Raising a lower bound a few operators at a time: two N–F σ bonds and one lone pair of nitrogen trifluoride with its F1–N, N–F3 and N–F4 bonds stretched to 1.95 Å, in a state of higher spin

Nitrogen trifluoride (F₃N, SMILES FN(F)F, with its heavy atoms numbered from the left), with its F1–N, N–F3 and N–F4 bonds stretched from 1.36 to 1.95 Å. We keep 6 electrons in 5 atom-centred combinations of RHF/cc-pVDZ orbitals, and freeze the other 28. They are 1 = p(F1→N), 2 = p(N→F1), 3 = p(N→F4), 4 = p(F4→N), 5 = pz(F4).

Let a_p and b_p remove an up and a down electron from orbital p, and E_pq = a_p†a_q + b_p†b_q. Then H = Σ h_pq E_pq + ½ Σ (pq|rs) (E_pq E_rs − δ_qr E_ps) is defined by these rounded integrals, with h_pq = h_qp and (pq|rs) = (qp|rs) = (rs|pq). Any others are set to zero. That can drop small repulsion integrals, apart from their mean field, which we add to h. With that and the rounding, this H is only a model of the active space. Energies are in millihartree.
h11 = −2021, h22 = −2370, h33 = −2448, h44 = −3256, h55 = −3186, h12 = −106, h13 = −1, h14 = −3, h23 = −43, h24 = −3, h25 = 7, h34 = −80, h35 = 2, h45 = 4
(11|11) = 914, (11|22) = 331, (11|33) = 281, (11|44) = 185, (11|55) = 178, (22|22) = 748, (22|33) = 659, (22|44) = 280, (22|55) = 257, (33|33) = 748, (33|44) = 331, (33|55) = 296, (44|44) = 913, (44|55) = 821, (55|55) = 917
(12|12) = 6, (23|23) = 42, (34|34) = 6, (45|45) = 48
(11|12) = −11, (11|23) = 4, (11|24) = 2, (11|35) = −2, (11|45) = −3, (22|12) = −4, (22|23) = 5, (22|25) = 3, (22|34) = −10, (33|12) = −10, (33|23) = 5, (33|34) = −4, (44|23) = 4, (44|25) = 3, (44|34) = −11, (55|23) = 4, (55|25) = 5, (55|34) = −13
(13|23) = −2, (23|45) = −2

Here we take a higher spin than the mean field has, and keep the same orbitals and geometry.

E₀ is the lowest energy of this finite-basis H for N↑ = 4 up and N↓ = 2 down electrons. Write u_p = a_p†a_p and d_p = b_p†b_p for the occupations. ⟨H⟩ is linear in the moments, the expectation values of normal-ordered products, which make up the reduced density matrices (RDMs). As H is real, we can take the state to be real, so that a product and its adjoint have the same moment. Minimizing ⟨H⟩ over all values of the moments that meet a chosen set of necessary conditions is a semidefinite program, and gives a lower bound (the variational 2-RDM method, or bootstrap).

The N-representability conditions that we impose are:
- Sum rules: ⟨(N↑ − 4)X⟩ = ⟨(N↓ − 2)X⟩ = 0, where X is 1, a_p†a_q or b_p†b_q.
- Box bounds: a product of occupations has a moment between 0 and 1, and any other moment is within ±0.5.
- ⟨A†A⟩ ≥ 0 for each single operator A that is a product of one or two creators or annihilators.
- The square O†O has ⟨O†O⟩ ≥ 0 for every real combination O of the operators in a chosen basis, so that their moment matrix ⟨A†B⟩ is positive semidefinite. It has a block for each way of changing N↑ and N↓: a†a (with b†b and 1), a†b, b†a, aa, ba, bb, a†a†, a†b†, b†b†, a, b, a† and b†. Complete blocks give the P (pair), Q (hole pair) and G (particle–hole) conditions.

This H is small enough to diagonalize, so we do that first. To make a trial state, we take the main kets of the exact lowest state, and optimize and round their amplitudes. This trial state, which we don't normalize, gives an upper bound. In its kets, pq creates the singlet pair a_p†b_q† + a_q†b_p†, pp creates a_p†b_p†, and a lone p creates a_p†.
ψ = 200|12 44 3 5⟩ + 108|11 44 3 5⟩ + 52|22 44 3 5⟩ + 43|23 44 1 5⟩ − 33|12 33 4 5⟩ − 28|11 33 4 5⟩ − 20|22 44 1 5⟩ + 11|11 44 2 5⟩ − 10|22 33 4 5⟩ − 8|33 44 1 5⟩ − 8|44 55 1 3⟩ + 7|14 33 2 5⟩ + 7|33 55 1 4⟩ − 7|34 55 1 2⟩ − 5|44 55 1 2⟩ − 4|22 34 1 5⟩ + 3|11 34 2 5⟩ − 3|22 44 1 3⟩ + 2|11 44 2 3⟩ − 2|33 44 2 5⟩ − 2|33 55 1 2⟩ − 2|44 55 2 3⟩
Its energy is U ≈ −10601.701, and its correlation energy, counted from the determinant of its most occupied natural orbitals, is 99. The orbitals hold 1.11, 0.89, 1.04, 1.96 and 1.00 electrons. By the gap we mean U minus the lower bound, and by a gain or loss a rise or fall of the lower bound. We also solve with complete blocks beforehand, and use that bound and E₀ to judge our progress and decide when to stop.

We start with these operators in the basis:
Complete blocks: a†a†, b†b†
The bound is then −11414.

At each step we look for single operators or small groups that would rule out the current minimizer, and shortlist them, mainly by cheap estimates that use ψ. We try each candidate by solving again, and keep the one that raises the bound most per operator. Those that we show or work through are picked afterwards: the winner, and a sample that favours large gains and violations. Choices are made before rounding, and ties or very near ties are broken arbitrarily. Gains, losses and computed bounds follow from the rounded gaps, so a very small gain or loss shows as zero. Moments, matrix entries, weights and other diagnostics are each rounded from unrounded values, so they can disagree in the last digits, or show as zero when small. Numbers are computed in floating point unless they are called proved. Proved bounds are rounded outwards, and the windows between them come from the printed numbers, as do percentages. By the minimizer we mean the optimal moments, taken near their analytic centre if they aren't unique.

Step 1. The gap is 812. We try 24 candidates, and show 5.
The off-diagonal moments that lower the minimizer's energy most, relative to ψ, are ⟨a3†a4⟩ = 0.5 (0.01 in ψ; coefficient −160 in ⟨H⟩, counting every term with this moment), ⟨a4†b5†b4a5⟩ = −0.5 (0.00 in ψ; coefficient 96 in ⟨H⟩), ⟨a4†b4†b5a5⟩ = −0.5 (0.00 in ψ; coefficient 96 in ⟨H⟩) and ⟨a2†b2†b3a3⟩ = −0.5 (0.00 in ψ; coefficient 84 in ⟨H⟩).
Gains from some candidates: a3†a5 and a4†a5 → 38; a2†b3† and a3†b2† → 42; a3†b1†, a4†b1† and a5†b1† → 16; a4†b4† and a5†b5† → 48; a3† and a4† → 38.
A larger group can help where its members can't. So when progress is slow, we may also add many of a block's operators at once, and repeatedly drop those that the certificate needs least. Of the groups along the way that are small enough for one step (never over 14) and keep over 15% of the gain that the pruning starts with, we take the one that gains most per operator. Blocks that are hardly violated or lack fewer than four operators are left out. A dash means that the operators added gain too little to be worth pruning, or that pruning left no such group.
block | lowest eigenvalue if complete | missing operators | gain from all | group left by pruning | its gain | per operator
a†a | −4.3 | 51 | 786 | 1, a1†a2, u2, a2†a3, a3†a2, u3, a4†a3, d1, b2†b1, d2, b2†b3, d3, b3†b4, b4†b3 | 458 | 33
a†b | −1.6 | 25 | 598 | a2†b2, a3†b3, a4†b4, a4†b5, a5†b4, a5†b5 | 91 | 15
b†a | −1.6 | 25 | 102 | b1†a3, b1†a4, b2†a1, b2†a2, b2†a3, b3†a2, b3†a3, b3†a4, b4†a1, b4†a2, b4†a4, b5†a1, b5†a2, b5†a5 | 44 | 3.1
aa | −0.85 | 10 | 91 | a3a1, a4a1, a3a2, a4a2 | 64 | 16
ba | −1.9 | 25 | 289 | b1a1, b2a1, b1a2, b2a2, b3a2, b1a3, b2a3, b3a3, b4a4, b5a4, b4a5, b5a5 | 179 | 15
bb | −0.50 | 10 | 104 | b3b1, b3b2, b4b2 | 72 | 24
a†b† | −2.3 | 25 | 530 | a2†b2†, a2†b3†, a3†b2†, a3†b3† | 89 | 22
a | −0.16 | 5 | 0 | – | – | –
b | −0.42 | 5 | 50 | – | – | –
a† | −1.5 | 5 | 162 | a1†, a2†, a3†, a4† | 149 | 37
We keep a1†, a2†, a3† and a4†.

The dual solution is a certificate: it writes ⟨H⟩ as the bound plus nonnegative terms, such as weighted squares. A term's slack is its value in ψ, so the slacks add up to the gap and show where the bound, or ψ, falls short. In a tight certificate, an operator's square can therefore have a large weight only if the operator nearly annihilates ψ. A certificate's split into squares isn't unique, so squares that we quote in different places can come from different splits.

Step 2. The gap is 663. We try 13 candidates, and show 4.
Slack in each block or other part of the certificate, leaving out any that rounds to zero: box bounds 364, single operators 138, b†b† 118, a† 43.
Gains from some candidates: a5†a4 and b5†b4 → 36; a2†b3† and a3†b2† → 42; a4†b4† and a5†b5† → 48; a5† → 13.
We again try pruning whole blocks.
block | lowest eigenvalue if complete | missing operators | gain from all | group left by pruning | its gain | per operator
a†a | −3.2 | 51 | 637 | 1, u1, u2, a2†a3, a3†a2, u3, d1, b1†b2, b2†b1, d2, b2†b3, d3, b3†b4, b4†b3 | 352 | 25
a†b | −1.5 | 25 | 449 | a4†b4, a4†b5, a5†b4, a5†b5 | 69 | 17
b†a | −1.8 | 25 | 83 | b1†a1, b2†a1, b2†a2, b4†a1, b4†a2, b4†a4, b4†a5, b5†a1, b5†a2, b5†a4, b5†a5 | 15 | 1.4
aa | −0.54 | 10 | 13 | – | – | –
ba | −1.9 | 25 | 285 | b1a1, b2a1, b1a2, b2a2, b3a2, b1a3, b2a3, b3a3, b4a4, b5a4, b4a5, b5a5 | 181 | 15
bb | −0.50 | 10 | 109 | b3b1, b3b2, b4b2 | 77 | 26
a†b† | −2.2 | 25 | 381 | a2†b2†, a2†b3†, a3†b2†, a3†b3† | 88 | 22
a | −0.28 | 5 | 0 | – | – | –
b | −0.43 | 5 | 49 | – | – | –
We keep b3b1, b3b2 and b4b2.

In tables, O combines the new operators, and perhaps some already in the basis, so that its square has a negative average at the minimizer.

Step 3. The gap is 586. We try 16 candidates, and show 7.
Terms with most slack, taking at most one from each block: 96(0.5 + ⟨a4†b5†b4a5⟩) has 48; 96(0.5 + ⟨a4†b4†b5a5⟩) has 48; the square of b2†b3† + 0.5 b1†b3† + 0.48 b2†b4† − 0.05 b1†b4† + … with weight 167 has 47.
Off the diagonal, the energy is lowered most by ⟨a4†b5†b4a5⟩ = −0.5 (0.00 in ψ; coefficient 96 in ⟨H⟩), ⟨a4†b4†b5a5⟩ = −0.5 (0.00 in ψ; coefficient 96 in ⟨H⟩) and ⟨a2†b2†b3a3⟩ = −0.5 (0.00 in ψ; coefficient 84 in ⟨H⟩).
The minimizer has ⟨d4b2†b5⟩ = −0.28 (−0.02 in ψ; coefficient 6 in ⟨H⟩), ⟨d2d4⟩ = 0.31 and ⟨d4d5⟩ = 0.06. For O = b5b4 − 0.6 b4b2,
⟨O†O⟩ = ⟨d4d5⟩ + 0.36⟨d2d4⟩ + 1.2⟨d4b2†b5⟩ = 0.060 + 0.112 − 0.336 = −0.164, against 0.10 in ψ.
Adding b5b4 gains 2.
Other candidates:
add | O | ⟨O†O⟩ | in ψ | gain
a5†a4, b5†b4 | a5†a4 + 0.7 b5†b4 | −0.54 | 0.47 | 37
b4b1 | b4b1 − b3b2 | −0.60 | 0.49 | 14
b5b3 | b4b2 − b5b3 | −0.21 | 0.30 | 2
a4†b4†, a5†b5† | a4†b4† + a5†b5† | −1.0 | <0.01 | 48
a4†b5†, a5†b4† | a4†b5† + a5†b4† | −1.0 | <0.01 | 48
a5† | a5† − 0.8 a2† | −0.68 | 0.27 | 13
We keep a4†b4† and a5†b5†.

Step 4. The gap is 538. We try 27 candidates, and show 6.
Gains from some candidates: a4†b4 and a5†b5 → 37; b3a2 and b2a3 → 28; b4b1 → 14; b5b1 → 3; a3†b3† → 6; a5† → 13.
We again try pruning whole blocks.
block | lowest eigenvalue if complete | missing operators | gain from all | group left by pruning | its gain | per operator
a†a | −3.1 | 51 | 513 | 1, u1, u2, a2†a3, a3†a2, u3, d1, b1†b2, b2†b1, d2, b2†b3, d3, b3†b4, b4†b3 | 275 | 20
a†b | −1.5 | 25 | 359 | a2†b2, a3†b3, a4†b4, a5†b5 | 68 | 17
b†a | −1.7 | 25 | 83 | b1†a1, b1†a3, b1†a4, b2†a1, b2†a2, b3†a3, b3†a4, b4†a1, b4†a2, b4†a4, b5†a1, b5†a2, b5†a5 | 41 | 3.2
aa | −0.56 | 10 | 11 | – | – | –
ba | −1.9 | 25 | 213 | b2a2, b3a2, b2a3, b3a3, b5a4, b4a5 | 74 | 12
bb | −0.50 | 7 | 32 | – | – | –
a†b† | −2.2 | 23 | 325 | a2†b2†, a2†b3†, a3†b2†, a3†b3† | 94 | 24
a | −0.27 | 5 | 0 | – | – | –
b | −0.38 | 5 | 9 | – | – | –
We keep a2†b2†, a2†b3†, a3†b2† and a3†b3†.

Step 5. The gap is 444. We try 29 candidates, and show 7.
The minimizer has ⟨a2†a5⟩ = −0.5 (−0.01 in ψ; coefficient 14 in ⟨H⟩), ⟨d3⟩ = 0.34 (0.07 in ψ), ⟨d3a2†a5⟩ = 0.25 (0.00 in ψ; coefficient 0 in ⟨H⟩), ⟨u2⟩ = 0.82, ⟨u5⟩ = 1, ⟨u2d3⟩ = 0.16 and ⟨u5d3⟩ = 0.34. For O = a2†b3† − a5†b3†,
⟨O†O⟩ = [1 − ⟨u2⟩ − ⟨d3⟩ + ⟨u2d3⟩] + [1 − ⟨u5⟩ − ⟨d3⟩ + ⟨u5d3⟩] − 2[⟨d3a2†a5⟩ − ⟨a2†a5⟩] = 0.00 + 0.00 − 1.50 = −1.50, against 0.41 in ψ.
Adding a5†b3† would constrain ⟨a2†a5⟩, whose box-bound term has slack 2. It gains 3.
Other candidates:
add | O | ⟨O†O⟩ | in ψ | gain
a4†b4, a5†b5 | a5†b5 − 0.7 a4†b4 | −0.51 | 0.001 | 37
b5a4, b4a5 | b5a4 + 0.9 b4a5 | −0.31 | 0.78 | 17
b4b3 | b3b2 − b4b3 | −0.51 | 0.035 | 6
a4†b3† | a3†b3† + 0.8 a4†b3† | −1.0 | <0.01 | 12
a5†b2† | a3†b2† + a5†b2† | −0.30 | 0.024 | 2
a5† | a5† − 0.8 a2† | −0.69 | 0.27 | 13
We keep a4†b4 and a5†b5. The new certificate has a4†b4 in the square of a5†b5 − 0.52 a4†b4, with weight 92, and its cross terms with a4†b4 supply all of the coefficient 96 of ⟨a4†b5†b4a5⟩ in ⟨H⟩.

Step 6. The gap is 407. We try 31 candidates, and show 12.
Terms with most slack: the square of b2†b3† + 0.52 b2†b4† + 0.51 b1†b3† + 0.06 b3†b5† + … with weight 158 has 43; the square of a2† + 0.8 a1† − 0.05 a4† + … with weight 157 has 31.
(a) The minimizer has ⟨d1d4⟩ = 0.02 (0.61 in ψ), ⟨b1†b4†b3b2⟩ = 0.35 (0.07 in ψ; coefficient 0 in ⟨H⟩) and ⟨d2d3⟩ = 0.01. For O = b4b1 − b3b2,
⟨O†O⟩ = ⟨d1d4⟩ + ⟨d2d3⟩ − 2⟨b1†b4†b3b2⟩ = 0.02 + 0.01 − 0.70 = −0.67, against 0.49 in ψ.
Adding b4b1 gains 17.
(b) The minimizer has ⟨a2†a5⟩ = −0.5 (−0.01 in ψ; coefficient 14 in ⟨H⟩), ⟨d3⟩ = 0.32 (0.07 in ψ), ⟨d3a2†a5⟩ = 0.25 (0.00 in ψ; coefficient 0 in ⟨H⟩), ⟨u2⟩ = 0.85, ⟨u5⟩ = 0.90, ⟨u2d3⟩ = 0.17 and ⟨u5d3⟩ = 0.32. For O = a2†b3† − 0.9 a5†b3†,
⟨O†O⟩ = [1 − ⟨u2⟩ − ⟨d3⟩ + ⟨u2d3⟩] + 0.81[1 − ⟨u5⟩ − ⟨d3⟩ + ⟨u5d3⟩] − 1.8[⟨d3a2†a5⟩ − ⟨a2†a5⟩] = 0.00 + 0.08 − 1.35 = −1.27, against 0.41 in ψ.
Adding a5†b3† gains 3.
(c) The minimizer has ⟨a1†b2†b1a2⟩ = −0.5 (0.38 in ψ; coefficient 12 in ⟨H⟩), ⟨u1b1†b2⟩ = 0.5 (0.21 in ψ; coefficient −22 in ⟨H⟩), ⟨d1a1†a2⟩ = 0.5 (0.27 in ψ; coefficient −22 in ⟨H⟩), ⟨u1d1⟩ = 0, ⟨u1d2⟩ = 0.32 and ⟨u2d1⟩ = 0.20. For O = b1a1 − 0.9 b1a2 − 0.8 b2a1,
⟨O†O⟩ = ⟨u1d1⟩ + 0.81⟨u2d1⟩ + 0.64⟨u1d2⟩ − 1.8⟨d1a1†a2⟩ − 1.6⟨u1b1†b2⟩ + 1.44⟨a1†b2†b1a2⟩ = 0.00 + 0.16 + 0.20 − 0.90 − 0.80 − 0.72 = −2.06, against 0.47 in ψ.
Adding b1a1, b2a1 and b1a2 gains 24.
Gains from other candidates: b5b2 → 3; b4b3 → 5; a1†b1† → 6; a3†b1† → 6; a3†b4† → 4; a3†b5† → 0; a4†b2† → 3; a4†b3† → 12; a5† → 10.
We keep b4b1, which takes a pair from p(F1→N) and p(F4→N). The new certificate has b4b1 in the square of b3b2 + 0.29 b3b1 − 0.12 b4b2 − 0.11 b4b1, with weight 351.

Step 7. The gap is 390. We try 48 candidates, and show 7.
Off the diagonal, the energy is lowered most by ⟨b2†b3⟩ = 0.41 (0.01 in ψ; coefficient −86 in ⟨H⟩), ⟨a3†a4⟩ = 0.22 (0.01 in ψ; coefficient −160 in ⟨H⟩), ⟨b3†b4⟩ = 0.37 (0.20 in ψ; coefficient −160 in ⟨H⟩) and ⟨a4†b5†b4a5⟩ = −0.14 (0.00 in ψ; coefficient 96 in ⟨H⟩).
Gains from some candidates: a3†a4, d1 and d5 → 9; b1a1, b1a2 and b2a2 → 18; b1a1 and b2a2 → 6; b4b3 → 6; b5b4 → 3; a4†b3† → 11; a5† → 9.
We again try pruning whole blocks.
block | lowest eigenvalue if complete | missing operators | gain from all | group left by pruning | its gain | per operator
a†a | −2.8 | 51 | 371 | 1, u1, a1†a2, a2†a1, u2, u3, a4†a3, d1, b1†b2, b2†b1, d2, d3, b3†b4, b4†b3 | 233 | 17
a†b | −1.5 | 23 | 236 | a1†b1, a1†b2, a1†b3, a1†b4, a1†b5, a2†b1, a2†b2, a2†b3, a2†b4, a2†b5, a3†b3, a3†b4 | 101 | 8.4
b†a | −1.3 | 25 | 70 | b1†a3, b1†a4, b3†a3, b3†a4, b4†a4 | 17 | 3.4
aa | −0.53 | 10 | 8 | – | – | –
ba | −1.8 | 25 | 127 | b1a1, b2a1, b1a2, b2a2, b3a2, b4a2, b1a3, b2a3, b4a3, b3a4, b4a4, b3a5, b4a5 | 73 | 5.6
bb | −0.49 | 6 | 15 | – | – | –
a†b† | −1.9 | 19 | 197 | a1†b1†, a1†b2†, a1†b3†, a1†b4†, a1†b5†, a2†b1†, a2†b4†, a2†b5†, a3†b1†, a4†b1† | 89 | 8.9
a | −0.23 | 5 | 0 | – | – | –
b | −0.34 | 5 | 7 | – | – | –
We keep the constant, u1, a1†a2, a2†a1, u2, u3, a4†a3, d1, b1†b2, b2†b1, d2, d3, b3†b4 and b4†b3.

Step 8. The gap is 157.2. We try 32 candidates, and show 14.
Slack by part: box bounds 66, single operators 15, a†a 18, a†b† 19, b†b† 30, a† 9.
Terms with most slack: the square of b3†b5† + 0.85 b2†b5† + 0.28 b2†b3† − 0.12 b2†b4† + … with weight 13 has 20; the square of a3†b2† + 0.98 a2†b3† − 0.43 a2†b2† − 0.4 a3†b3† + … with weight 36 has 13; the square of u1 + 0.73 d1 − 0.55 d2 − 0.6 + … with weight 120 has 10.
(a) The minimizer has ⟨u2b2†b3⟩ = 0.50 (−0.01 in ψ; coefficient 10 in ⟨H⟩), ⟨u2d2⟩ = 0.03 and ⟨u2d3⟩ = 0.20. For O = b2a2 − 0.8 b3a2,
⟨O†O⟩ = ⟨u2d2⟩ + 0.64⟨u2d3⟩ − 1.6⟨u2b2†b3⟩ = 0.03 + 0.13 − 0.80 = −0.64, against 0.080 in ψ.
Adding b2a2 and b3a2 gains 6.9.
(b) The minimizer has ⟨d1a4†a5⟩ = 0.5 (0.00 in ψ; coefficient −6 in ⟨H⟩), ⟨u5⟩ = 0.98, ⟨d1⟩ = 0.32 and ⟨u4u5⟩ = 0.77. For O = a4†a5 − 0.9 d1,
⟨O†O⟩ = [⟨u5⟩ − ⟨u4u5⟩] + 0.81⟨d1⟩ − 1.8⟨d1a4†a5⟩ = 0.21 + 0.26 − 0.90 = −0.43, against 0.52 in ψ.
Adding a4†a5 would constrain ⟨d1a4†a5⟩, ⟨a4†a5⟩, ⟨u1a4†a5⟩, ⟨u2a4†a5⟩ and ⟨u3a4†a5⟩, whose box-bound terms have slack 3 + 0 + 0 + 0 + 0 = 3. It gains 3.6.
(c) The minimizer has ⟨d3a3†a4⟩ = 0.15 (0.00 in ψ; coefficient −8 in ⟨H⟩) and ⟨u3⟩ = 0.71 (0.97 in ψ). For A = d3, B = a4†a3, C = a3†a4 and D = b3†b4,
⟨A†A⟩ = ⟨d3⟩ = 0.201
⟨A†B⟩ = ⟨d3a3†a4⟩ = 0.152, ⟨B†B⟩ = ⟨u3⟩ − ⟨u3u4⟩ = 0.203
⟨A†C⟩ = ⟨d3a3†a4⟩ = 0.152, ⟨B†C⟩ = 0, ⟨C†C⟩ = ⟨u4⟩ − ⟨u3u4⟩ = 0.29
⟨A†D⟩ = ⟨b3†b4⟩ = 0.242, ⟨B†D⟩ = ⟨a3†b3†b4a4⟩ = 0.001, ⟨C†D⟩ = ⟨a3†b4†b3a4⟩ = 0.05, ⟨D†D⟩ = ⟨d4⟩ − ⟨d3d4⟩ = 0.78
So O = A − 0.7B − 0.4C − 0.3D has ⟨O†O⟩ = −0.050, against 0.029 in ψ.
Adding a3†a4 gains 16.9.
Gains from other candidates: a5†a1 → 10.0; a5†a2 → 16.2; a5†a4 → 3.9; b3†b2 → 12.1; a2†b5 → 5.0; b3a2 and b2a3 → 5.2; b5b2 → 4.9; b4b3 → 12.4; a2†b1† → 1.5; a4†b3† → 1.6; a5† → 10.8.
We keep a3†a4, which moves an electron from p(F4→N) to p(N→F4).

Step 9. The gap is 140.3. We try 31 candidates, and show 8.
(a) The minimizer has ⟨d2a2†a5⟩ = −0.5 (−0.01 in ψ; coefficient 6 in ⟨H⟩), ⟨u2⟩ = 0.63, ⟨d2⟩ = 0.29 and ⟨u2u5⟩ = 0.61. For O = a5†a2 + 0.8 d2,
⟨O†O⟩ = [⟨u2⟩ − ⟨u2u5⟩] + 0.64⟨d2⟩ + 1.6⟨d2a2†a5⟩ = 0.02 + 0.19 − 0.80 = −0.59, against 0.21 in ψ.
Adding a5†a2 would constrain ⟨d2a2†a5⟩, ⟨a2†a5⟩, ⟨u1a2†a5⟩ and ⟨u3a2†a5⟩, whose box-bound terms have slack 3 + 2 + 2 + 2 = 9. It gains 15.7.
(b) The minimizer has ⟨d3a2†a3⟩ = 0.5 (0.00 in ψ; coefficient 10 in ⟨H⟩), ⟨d2a2†a3⟩ = 0.48 (0.04 in ψ; coefficient 10 in ⟨H⟩), ⟨d3⟩ = 0.18, ⟨u2u3⟩ = 0.36 and ⟨d2d3⟩ = 0.01. For O = a3†a2 − 0.8 d3 − 0.6 d2,
⟨O†O⟩ = [⟨u2⟩ − ⟨u2u3⟩] + 0.64⟨d3⟩ + 0.36⟨d2⟩ − 1.6⟨d3a2†a3⟩ − 1.2⟨d2a2†a3⟩ + 0.96⟨d2d3⟩ = 0.27 + 0.12 + 0.10 − 0.80 − 0.58 + 0.01 = −0.88, against 0.16 in ψ.
Adding a3†a2 gains 6.1.
Gains from other candidates: a2†a5 → 14.0; a4†a5 → 3.8; a5†a4 → 3.9; a2†b5 → 4.9; a2†b1†, a4†b1† and a5†b1† → 7.1; a5†b3† → 2.4.
We keep a5†a2, which moves an electron from p(N→F1) to pz(F4).

Step 10. The gap is 124.6. We try 31 candidates, and show 12.
(a) The minimizer has ⟨b2†b3⟩ = 0.46 (0.01 in ψ; coefficient −86 in ⟨H⟩), ⟨d2⟩ = 0.28, ⟨d3⟩ = 0.18 and ⟨d2d3⟩ = 0.01. For O = d3 − 0.9 b3†b2,
⟨O†O⟩ = ⟨d3⟩ + 0.81[⟨d2⟩ − ⟨d2d3⟩] − 1.8⟨b2†b3⟩ = 0.18 + 0.22 − 0.83 = −0.43, against 0.32 in ψ.
Adding b3†b2 gains 12.9.
(b) The minimizer has ⟨d4b2†b3⟩ = 0.40 (0.01 in ψ; coefficient 8 in ⟨H⟩), ⟨d2d4⟩ = 0.25 and ⟨d3d4⟩ = 0. For O = b4b3 − 0.7 b4b2,
⟨O†O⟩ = ⟨d3d4⟩ + 0.49⟨d2d4⟩ − 1.4⟨d4b2†b3⟩ = 0.00 + 0.12 − 0.56 = −0.44, against 0.17 in ψ.
Adding b4b3 gains 12.7.
(c) The minimizer has ⟨d1a4†a5⟩ = 0.5 (0.00 in ψ; coefficient −6 in ⟨H⟩), ⟨u3a4†a5⟩ = −0.5 (0.00 in ψ; coefficient 0 in ⟨H⟩), ⟨u3⟩ = 0.74, ⟨u5⟩ = 0.96, ⟨d1⟩ = 0.39, ⟨u3d1⟩ = 0.37 and ⟨u4u5⟩ = 0.87. For O = a4†a5 − 0.7 d1 + 0.6 u3,
⟨O†O⟩ = [⟨u5⟩ − ⟨u4u5⟩] + 0.49⟨d1⟩ + 0.36⟨u3⟩ − 1.4⟨d1a4†a5⟩ + 1.2⟨u3a4†a5⟩ − 0.84⟨u3d1⟩ = 0.09 + 0.19 + 0.27 − 0.70 − 0.60 − 0.31 = −1.06, against 0.13 in ψ.
Adding a4†a5 gains 3.9.
Gains from other candidates: a4†a2 → 2.6; a5†a4 → 3.9; b3†b5 → 4.1; b4†b5 → 3.4; a2†b5 → 2.0; b2a2, b3a2 and b2a3 → 27.8; b5b1 → 5.5; a2†b1† → 1.5; b2 and b3 → 7.1.
We keep b3†b2, which moves an electron from p(N→F1) to p(N→F4).

Step 11. The gap is 111.7. We try 31 candidates, and show 11.
Terms with most slack: the square of a3†b2† + 0.94 a2†b3† − 0.69 a2†b2† − 0.67 a3†b3† + … with weight 30 has 12; the square of u1 + 0.85 d1 − 0.76 d2 + 0.65 b2†b1 + … with weight 77 has 11; the square of b2†b3† + b3†b5† − 0.4 b3†b4† − 0.36 b2†b4† + … with weight 5.2 has 9.
(a) The minimizer has ⟨d1a4†a5⟩ = 0.5 (0.00 in ψ; coefficient −6 in ⟨H⟩), ⟨u3a4†a5⟩ = −0.5 (0.00 in ψ; coefficient 0 in ⟨H⟩), ⟨u3⟩ = 0.71, ⟨u4⟩ = 0.91, ⟨d1⟩ = 0.36, ⟨u3d1⟩ = 0.34 and ⟨u4u5⟩ = 0.87. For O = a5†a4 − 0.7 d1 + 0.6 u3,
⟨O†O⟩ = [⟨u4⟩ − ⟨u4u5⟩] + 0.49⟨d1⟩ + 0.36⟨u3⟩ − 1.4⟨d1a4†a5⟩ + 1.2⟨u3a4†a5⟩ − 0.84⟨u3d1⟩ = 0.04 + 0.18 + 0.26 − 0.70 − 0.60 − 0.29 = −1.11, against 0.13 in ψ.
Adding a5†a4 would constrain ⟨d1a4†a5⟩, ⟨a4†b3†b2a5⟩, ⟨a4†a5⟩, ⟨u1a4†a5⟩ and 2 more, whose box-bound terms have slack 3 + 2 + 0 + 0 + 0 = 5. It gains 5.6.
(b) The minimizer has ⟨a4†a5⟩ = −0.5 (0.00 in ψ; coefficient 8 in ⟨H⟩), ⟨u5⟩ = 0.96, ⟨u4d1⟩ = 0.36 and ⟨u5d1⟩ = 0.36. For O = a4†b1† − a5†b1†,
⟨O†O⟩ = [1 − ⟨u4⟩ − ⟨d1⟩ + ⟨u4d1⟩] + [1 − ⟨u5⟩ − ⟨d1⟩ + ⟨u5d1⟩] − 2[⟨d1a4†a5⟩ − ⟨a4†a5⟩] = 0.09 + 0.04 − 2.00 = −1.87, against less than 0.01 in ψ.
Adding a4†b1† and a5†b1† would constrain ⟨d1a4†a5⟩ and ⟨a4†a5⟩, whose box-bound terms have slack 3 + 0 = 3. They gain 1.9, though neither helps alone.
(c) The minimizer has ⟨d3a2†a3⟩ = 0.45 (0.00 in ψ; coefficient 10 in ⟨H⟩), ⟨a2†b3†b2a3⟩ = −0.30 (−0.08 in ψ; coefficient 84 in ⟨H⟩), ⟨u2⟩ = 0.64, ⟨d2⟩ = 0.28, ⟨d3⟩ = 0.20, ⟨u2u3⟩ = 0.36, ⟨d2d3⟩ = 0.01 and ⟨b2†b3⟩ = 0.15. For O = a3†a2 − d3 + 0.7 b3†b2,
⟨O†O⟩ = [⟨u2⟩ − ⟨u2u3⟩] + ⟨d3⟩ + 0.49[⟨d2⟩ − ⟨d2d3⟩] − 2⟨d3a2†a3⟩ + 1.4⟨a2†b3†b2a3⟩ − 1.4⟨b2†b3⟩ = 0.28 + 0.20 + 0.13 − 0.90 − 0.42 − 0.21 = −0.92, against 0.14 in ψ.
Adding a3†a2 gains 16.1.
Gains from other candidates: a1†a3 → 1.9; a4†a5 → 5.5; b2†b5 → 9.2; b3†b5 → 5.4; b5†b3 → 1.8; a2†b5 → 2.0; b3a2 and b3a3 → 11.5; b5b4 → 2.4.
We keep a3†a2, which moves an electron from p(N→F1) to p(N→F4). The new certificate has a3†a2 in the square of a3†a2 + 0.91 b3†b2 − 0.41 d2 + 0.52 + …, with weight 40, and its cross terms with a3†a2 supply 72 of the coefficient 84 of ⟨a2†b3†b2a3⟩ in ⟨H⟩.

Steps 12 to 14, showing only what we keep:
step | gap | add | O | ⟨O†O⟩ | in ψ | gain
12 | 95.6 | b2†b5 | b2†b5 + 0.7 d2 + 0.5 u2 | −0.53 | 0.30 | 9.8
13 | 85.8 | d4 | a5†a2 − 0.8 d4 + 0.6 u1 | −0.62 | 0.35 | 7.5
14 | 78.3 | a5†a4 | a5†a4 − 0.7 d1 + 0.6 u3 | −1.1 | 0.13 | 5.9

At steps 3 and 5 we also tried adding many operators at once and pruning them, but got no better small group. With 37 operators added, the bound is −10674.1 and the gap is 72.4. We stop here to keep the program small.

Gains from completing one block: a†a → 53.5; a†b → 57.0; b†a → 10.1; aa → 0.0; ba → 29.2; bb → 1.8; a†b† → 45.8.
Completing every block, which gives all of P, Q and G, would leave a gap of 0.631. Adding the T1 and T2 conditions as well, ⟨O†O + OO†⟩ ≥ 0 for every cubic O, would leave 0.133.

Call an orbital full if it holds over 1.5 electrons in ψ, empty if under 0.5, and otherwise half-full. This is what the bound loses when a whole class of operators is taken out of the basis, leaving aside the constant and any linear operators:
takes electrons from | puts them into | operators | loss
half-full | half-full | 15 | 345
full | half-full | 3 | 83.7
half-full | full | 2 | 93.9
full | full | 2 | 50.9
half-full, half-full | – | 2 | 0.3
full, half-full | – | 2 | 0.3
– | half-full, half-full | 17 | 113.4
– | full, half-full | 8 | 16.5
– | full, full | 1 | 50.4

A cheaper search takes the candidate with the highest score per operator at each step, without trying the others. Let −v be the lowest eigenvalue that the candidate's block would have at the minimizer, and s the average in ψ of that eigenvector's square. From the same start, each score picks up to 13 operators, and stops sooner if it finds no candidate that fits. These are its picks, and the gap after each:
By the violation v: a2†b1†, a4†b1† and a5†b1† → 807; a3†b1† → 793; a3†b3† and a4†b3† → 778; a2†b3† → 775; a5†b3† → 769; a2†b2† and a3†b2† → 681; a4†b2† → 675; a5†b2† → 672; a1†b2† → 667.
By the relative violation v/(v + s): a5†b3 and a5†b5 → 812; a4†b2 → 810; a5†b2 → 807; a4†b1 → 807; a5†b1 → 799; a4†b3 → 797; a4†b5 → 795; a3†b5 → 786; a1†b5 → 786; a2†b5 → 780; a3†b1 → 774; a5†b4 → 741.
By their product v²/(v + s): a3†b1†, a4†b1† and a5†b1† → 796; a2†b1† → 793; a3†b3† and a4†b3† → 778; a2†b3† → 775; a5†b3† → 769; a2†b2† and a3†b2† → 681; a4†b2† → 675; a5†b2† → 672; a1†b1† → 666.
The search above, which also added many operators at once and pruned them, left 444 after 13 operators.

The sum-of-squares certificate for the conditions that we chose, rounded to rational numbers and verified in exact arithmetic, proves E₀ ≥ −10674.2. These are some of its main squares:
weight | operator | slack
724 | u1 + 0.85 d1 + 0.58 u2 − 2.02 + … | 3
397 | d3 + 0.75 u3 + 0.68 u2 − 1.45 + … | 4
153 | u2 + 0.6 d2 + 0.45 u3 − 1.1 + … | 1
35 | d2 − 0.53 b2†b1 − 0.52 a1†a2 + 0.44 b1†b2 + … | 3
34 | a3†a2 + 0.9 b3†b2 − 0.14 u3 − 0.11 b2†b1 + … | 6
27 | a4†a3 − 0.94 b4†b3 + 0.68 u3 − 0.41 d1 + … | 1
To see why u3 and the constant go together, note that u3|12 44 3 5⟩ = |12 44 3 5⟩. So this ket of ψ is annihilated by u3 − 1. Its square averages to 0.029 in ψ, against 1.0 for u3 alone.
Note that b1†b2|12 44 3 5⟩ = a1†a2|12 44 3 5⟩ and b1†b2|23 44 1 5⟩ = −a1†a2|12 44 3 5⟩. In ψ, |12 44 3 5⟩ and |23 44 1 5⟩ have amplitudes 200 and 43, so they cancel in b1†b2 − 0.79 a1†a2. Its square averages to 0.059 in ψ, against 0.34 for b1†b2 alone.
Since a4†a3 puts an electron into the nearly full p(F4→N), it nearly annihilates ψ, and its square averages to only 0.0015 there.

With the trial state, we have proved −10674.2 ≤ E₀ ≤ −10601.7, a window of 72.5, or 73% of ψ's correlation energy. Our earlier diagonalization gave E₀ ≈ −10601.8, so the lower bound is off by 72.4 and the upper by 0.1.